Particular solutions in a notched pentagon

The vertices are A(0, 0), B(3, 0), C(8, 5), D(5, 5) and E(2, 1), anticlockwise. Enclose the lowest eigenvalues of the continuum −∇² with hard walls.

Bounds are rounded outwards (lower ones down, upper ones up), and the relative error ε is rounded up.

In polar coordinates about a corner, with θ = 0 on the next side and continuous across the polygon, write [ν] = J_ν(1.77r) sin νθ. If ν is a multiple of 180°/angle, this vanishes on both adjacent sides. The sum u of the terms below solves −∇²u = 1.77²u exactly, and is fitted to be small on the walls. Every fit starts from an accurate finite-element estimate of the level.

corner | angle | terms | r, θ at (5, 3.5) | value there
A | 26.57° | 0.09[6.776] | 6.103, 35.0° | −0.0004
B | 135° | 0.06[4/3] − 0.04[8/3] − 0.01[4] + 0.2[16/3] | 4.031, 15.3° | 0.0746
C | 45° | −0.28[4] | 3.354, 26.6° | −0.0981
D | 126.87° | 1.9[1.419] + 1.02[2.838] + 0.84[4.256] | 1.500, 36.9° | 1.0781
E | 206.57° | 0.19[0.871] − 0.28[1.743] + 0.24[2.614] − 0.2[3.486] + 0.08[4.357] + 0.03[5.228] | 3.905, 193.2° | −0.0538

side | u at its midpoint, corner by corner | proved bound on its size along the side
AB | 0.0041 + 0.0062 − 0.0112 = −0.0009 | 0.0081
BC | 0.0007 + 0.0976 − 0.0940 = 0.0043 | 0.018
CD | 0.0005 − 0.0455 + 0.0405 = −0.0045 | 0.020
DE | −0.0304 − 0.0319 + 0.0666 = 0.0043 | 0.012
EA | 0.0007 + 0.0151 − 0.0123 = 0.0035 | 0.011

On the disc of radius 0.9 about (5, 3.5), the angular mean of u is 1.000 J₀(1.77r), whose square integrates to 1.000²π×0.9²(J₀² + J₁²), with J₀ = 0.459 and J₁ = 0.569 at the rim. So ‖u‖ ≥ 1.16. Then ε = (wall maximum)√area/‖u‖ ≤ 0.020√12.5/1.16 ≤ 0.061, and Moler–Payne puts a level between 1.77²/(1 ± ε), in [2.95, 3.34]. It is λ₁, since finite elements prove λ₂ ≥ 4.24. Longer sums, with the wavenumber refitted, give:

terms | relative error ε | lower | upper | time
16 | 0.055 | 2.97 | 3.33 | 0.2 s
24 | 0.012 | 3.095 | 3.171 | 0.4 s
32 | 0.00025 | 3.1321 | 3.1337 | 0.3 s
40 | 6.8×10⁻⁵ | 3.13269 | 3.13313 | 0.4 s
48 | 9.2×10⁻⁶ | 3.132881 | 3.132940 | 0.6 s

With one corner left out and all 32 terms placed at the others, ε is 0.052 without D (ν = 1.419), 0.012 without E (ν = 0.871), 0.0058 without B (ν = 4/3), 0.00046 without C (ν = 4) and 0.00037 without A (ν = 6.776).

Higher levels are enclosed in the same way, and numbered by finite-element bounds on their neighbours.

level | the one before ≤ | the next ≥ | ε, 48 terms | enclosure
2 | 3.14 | 5.52 | 3.7×10⁻⁵ | 4.27965 to 4.27998
3 | 4.28 | 7.09 | 0.00017 | 5.5724 to 5.5744
4 | 5.58 | 8.91 | 0.0018 | 7.168 to 7.195